Choosing moments to bound the energy of an eight-site piece of the square lattice in the attractive Hubbard model

The sites, with one orbital each, lie on a square grid:

     1   2
 3   4   5   6   7
         8

The eight nearest-neighbour bonds are 1–2, 3–4–5–6–7, 1–4, 2–5 and 5–8. The Hamiltonian is H = −Σ tᵢⱼhᵢⱼ + U Σ nᵢ↑nᵢ↓, where hᵢⱼ = Σσ (c†ᵢσ cⱼσ + h.c.) hops along a bond. The hopping tᵢⱼ is 0.3 on 5–8, and 1 on the other bonds, with U = −2.

E₀ is the lowest energy of this finite lattice model with seven electrons. Which of nine families of constraints raise a lower bound on it most cheaply?

Bounds are rounded outwards (lower ones down, upper ones up). Unless stated otherwise, gaps and percentages come from the printed numbers.

The one-electron levels are ±2.287, ±1.190, ±0.643 and ±0.171, so seven free electrons leave an open shell, with one in the orbital at −0.171, at a total of −8.41. With the interaction, the best determinant found gives E₀ ≤ −11.636, and a Lanczos vector of spin 1/2 over 3920 determinants gives E₀ ≤ −12.154. Their difference, 0.518, serves as the correlation energy.

A ground state chosen with total Sᶻ = ½ makes the matrix ⟨A†B⟩ positive semidefinite for A, B in any list of operators, and has ⟨A†(Σnᵢ − 7)⟩ = ⟨A†(Sᶻ − ½)⟩ = 0, so the least ⟨H⟩ under these conditions is a lower bound. The first list has 1, cᵢσ, nᵢ, nᵢ↑nᵢ↓, cᵢ↑cᵢ↓, the spins Sᵢ and their adjoints. There are 388 unknown moments, and the bound is −14.412, which up to rounding is the free value plus U for three pairs. No state has the optimal moments found. They make site 4 empty, single and double with probabilities p₀ = 0.500, p₁ = 0.000 and p₂ = 0.500, for which Cauchy–Schwarz limits √(⟨h₁₄⟩² + ⟨h₃₄⟩² + ⟨h₄₅⟩²) to √(8p₁)(√p₀ + √p₂) = 0.00, yet they have √(0.758² + 1.738² + 0.628²) = 2.00.

At site 4 the equations of motion are
  [c₄↑, H] = −c₁↑ − c₃↑ − c₅↑ − 2n₄↓c₄↑,
  [n₄↓c₄↑, H] = −2n₄↓c₄↑ − (n₄↓c₁↑ − S⁻₄c₁↓ + c†₁↓c₄↑c₄↓) − (n₄↓c₃↑ − S⁻₄c₃↓ + c†₃↓c₄↑c₄↓) − (n₄↓c₅↑ − S⁻₄c₅↓ + c†₅↓c₄↑c₄↓).
They suggest some of these nine candidates, each taken together with adjoints, spin-rotated images and i ↔ j:
- Hubbard operators: nᵢ↓cᵢ↑ on the 8 sites
- bond hops: c†ᵢσ cⱼσ′ on the 8 bonds
- bond pairs: cᵢσ cⱼσ′ on the 8 bonds
- spin-dressed electrons: Sᶻᵢcⱼ↑ + S⁻ᵢcⱼ↓ on the 8 bonds
- pair-dressed holes: c†ⱼ↓cᵢ↑cᵢ↓ on the 8 bonds
- exchange operators: Sᵢ·Sⱼ on the 8 bonds
- spin-dressed Hubbard operators: Sᶻᵢ(nⱼ↓ − ½)cⱼ↑ + S⁻ᵢ(nⱼ↑ − ½)cⱼ↓ on the 8 bonds
- two-site density matrices: ρ ⪰ 0 on the 8 bonds
- three-site density matrices: ρ ⪰ 0 on the 12 connected triples

Each round tries every candidate left. The table gives the share of the remaining gap that it closes, and in brackets the moments that it adds. Of those that close at least 2% and a third of the round's largest share, the best per added moment is kept. A row ends when its family is kept. We stop after five rounds. Figures for sets whose bounds aren't printed use unrounded values.

candidate | round 1 | round 2 | round 3 | round 4 | round 5
Hubbard operators | 82% (168) | 71% (120)
bond hops | 67% (698) | 44% (666) | 4% (666) | 6% (618) | 4% (378)
bond pairs | 0% (296) | 12% (264) | 2% (264) | 15% (192) | 2% (144)
spin-dressed electrons | 50% (476) | 27% (428) | 20% (620) | 20% (944) | 27% (572)
pair-dressed holes | 0% (400) | 27% (368) | 28% (560)
exchange operators | 0% (172) | 0% (172) | 0% (172) | 0% (172) | 0% (88)
spin-dressed Hubbard operators | 12% (536) | 48% (488) | 22% (620) | 14% (996) | 12% (576)
two-site density matrices | 44% (48)
three-site density matrices | 72% (2088) | 51% (2040) | 41% (1980) | 47% (1740)

round | added | moments | largest block | seconds for the kept set | E₀ ≥ | gap/correlation energy
1 | two-site density matrices | 436 | 23 | 0.3 | −13.418 | 244%
2 | Hubbard operators | 556 | 23 | 0.2 | −12.522 | 71%
3 | pair-dressed holes | 1116 | 32 | 0.9 | −12.419 | 51%
4 | three-site density matrices | 2856 | 32 | 14 | −12.295 | 27%
5 | spin-dressed electrons | 3428 | 48 | 23 | −12.257 | 20%

The pair-dressed holes work together with the two-site density matrices: they raise the bound by under 0.001 in round 1, but by 0.342 in round 2. Once the Hubbard operators are in, the gain from three-site density matrices falls from 0.641 to 0.151. Leaving one family out of the final set multiplies its gap by 1.00 (two-site density matrices), 3.6 (Hubbard operators), 1.53 (pair-dressed holes), 2.0 (three-site density matrices) and 1.37 (spin-dressed electrons).

Here are some uncertified moments of the optima found, beside the trial state's. Spin correlations are left out where the energy needn't fix them yet.

moment | round 1 | round 2 | round 5 | trial state
⟨n₁⟩ | 0.900 | 0.973 | 0.932 | 0.964
⟨n₂⟩ | 0.924 | 0.971 | 0.965 | 1.004
⟨n₃⟩ | 0.934 | 0.977 | 0.978 | 0.999
⟨n₄⟩ | 0.987 | 0.996 | 0.994 | 1.001
⟨n₅⟩ | 0.984 | 0.982 | 0.972 | 0.988
⟨n₆⟩ | 1.009 | 1.001 | 1.001 | 1.004
⟨n₇⟩ | 0.901 | 0.964 | 0.943 | 0.965
⟨n₁↑n₁↓⟩ | 0.337 | 0.330 | 0.289 | 0.282
⟨n₂↑n₂↓⟩ | 0.373 | 0.350 | 0.325 | 0.326
⟨n₃↑n₃↓⟩ | 0.369 | 0.378 | 0.360 | 0.359
⟨n₄↑n₄↓⟩ | 0.395 | 0.318 | 0.317 | 0.324
⟨n₅↑n₅↓⟩ | 0.399 | 0.313 | 0.278 | 0.262
⟨n₆↑n₆↓⟩ | 0.384 | 0.320 | 0.314 | 0.313
⟨n₇↑n₇↓⟩ | 0.313 | 0.351 | 0.310 | 0.301
⟨h₁₂⟩ | 1.040 | 1.150 | 1.140 | 1.308
⟨h₁₄⟩ | 1.142 | 0.909 | 0.861 | 0.706
⟨h₂₅⟩ | 0.999 | 0.914 | 0.952 | 0.923
⟨h₃₄⟩ | 1.462 | 1.387 | 1.442 | 1.570
⟨h₄₅⟩ | 0.676 | 0.693 | 0.682 | 0.650
⟨h₅₆⟩ | 1.242 | 1.070 | 1.046 | 1.036
⟨h₅₈⟩ | 0.695 | 0.418 | 0.508 | 0.428
⟨S₁·S₂⟩ | – | – | −0.084 | −0.109
⟨S₁·S₄⟩ | – | – | −0.052 | −0.040
⟨S₂·S₅⟩ | – | – | −0.056 | −0.056
⟨S₃·S₄⟩ | – | – | −0.139 | −0.163
⟨S₄·S₅⟩ | – | – | −0.030 | −0.033
⟨S₅·S₆⟩ | – | – | −0.071 | −0.067

With the multipliers checked in interval arithmetic, the families kept give −12.257 ≤ E₀ ≤ −12.154. For other values of U, here is the bracket with the first list and Hubbard operators, and the share of it that one more family closes. Families that would need 1800 moments or more in the original model are left out.

U | −8 | 1 | 2 | 4 | 8 | 16
E₀ ≤ | −27.704 | −7.117 | −6.154 | −4.885 | −3.704 | −2.932
E₀ ≥ | −28.951 | −7.261 | −6.568 | −5.738 | −4.951 | −4.377
bond hops | 7% | 4% | 5% | 4% | 3% | 2%
bond pairs | 0% | 0% | 0% | 0.1% | 0.1% | 0.1%
spin-dressed electrons | 20% | 66% | 62% | 57% | 57% | 58%
pair-dressed holes | 28% | 20% | 11% | 9% | 6% | 3%
exchange operators | 0% | 0% | 0% | 0% | 0% | 0%
spin-dressed Hubbard operators | 10% | 17% | 13% | 15% | 23% | 35%
two-site density matrices | 34% | 13% | 11% | 18% | 34% | 56%